Ground-state phase diagram of the Ising model on the chain

The infinite chain has a site at every integer x, and R is the distance between two sites. Each site has a spin σ = ±1, and H = Σ J σᵢσⱼ, counting each pair once, with couplings labelled by symmetry class.

class | R² | example | pairs per site
1 | 1 | 0 to 1 | 1
4 | 16 | −3 to 1 | 1

Bound the ground-state energy per site, E₀, for all real J₁ and J₄.

With spatial averages C = ⟨σᵢσⱼ⟩, the energy per site is E = J₁C₁ + J₄C₄. An inequality that holds in every state of a small cluster can be averaged over all the cluster's symmetry images. That makes it a linear constraint on these moments in any configuration, periodic or not. Below, a, b, c, … are the values on a cluster's sites, in order, and brackets give the classes of their pairs.

On the straight row a at 3, b at 2, c at 1, d at 0, e at −1 [ab, bc, cd, de in class 1; ea in 4], one of a = b, b = c, c = d, d = e, e ≠ a must fail. Their failure rates obey 4(1 − C₁)/2 + (1 + C₄)/2 ≥ 1, or L₁ = 3 − 4C₁ + C₄ ≥ 0.
On the straight row a at 1, b at 0, c at −1, d at 3, e at 2 [ab, bc, de, ea in 1; cd in 4], one of a ≠ b, b ≠ c, c ≠ d, d ≠ e, e ≠ a must fail. Their failure rates obey 4(1 + C₁)/2 + (1 + C₄)/2 ≥ 1, or L₂ = 3 + 4C₁ + C₄ ≥ 0.

These, with the obvious 1 + C₄ ≥ 0 and 1 − C₄ ≥ 0, enclose a polygon with 4 vertices. As E is linear, its least value at a vertex bounds E₀ from below.

vertex | k with Lₖ = 0 | C₁ | C₄ | E
I | 1 | 1 | 1 | J₁ + J₄
II | 2 | −1 | 1 | J₄ − J₁
III | 1 | 1/2 | −1 | (J₁ − 2J₄)/2
IV | 2 | −1/2 | −1 | (−J₁ − 2J₄)/2

Periodic structures realize these:
I: σ = +1 everywhere.
II: σ = −1 only where x ≡ 0 mod 2 (2-site cell).
III: σ = −1 only where x ≡ 0, 1, 2, 3 mod 8 (8-site cell).
IV: σ = −1 only where x ≡ 0, 1, 3, 6 mod 8 (8-site cell).

As all 4 are realized, the bound is always exact. A realized vertex is a ground state wherever no adjacent vertex (in brackets) is lower:
I: J₁ ≤ 0 (II), J₁ + 4J₄ ≤ 0 (III).
II: J₁ ≥ 0 (I), J₁ ≥ 4J₄ (IV).
III: J₁ + 4J₄ ≥ 0 (I), J₁ ≤ 0 (IV).
IV: 4J₄ ≥ J₁ (II), J₁ ≥ 0 (III).

The last table starts from the box in which each moment has its own range, and admits the Lₖ by cluster size. It counts the region's vertices and those that a structure realizes. The searches whose results were kept took 0.1 s, with candidate clusters and inequalities already listed.

inequalities | vertices | realized | relative area
none | 4 | 2 | 1.33
up to 5 sites | 4 | 4 | 1.00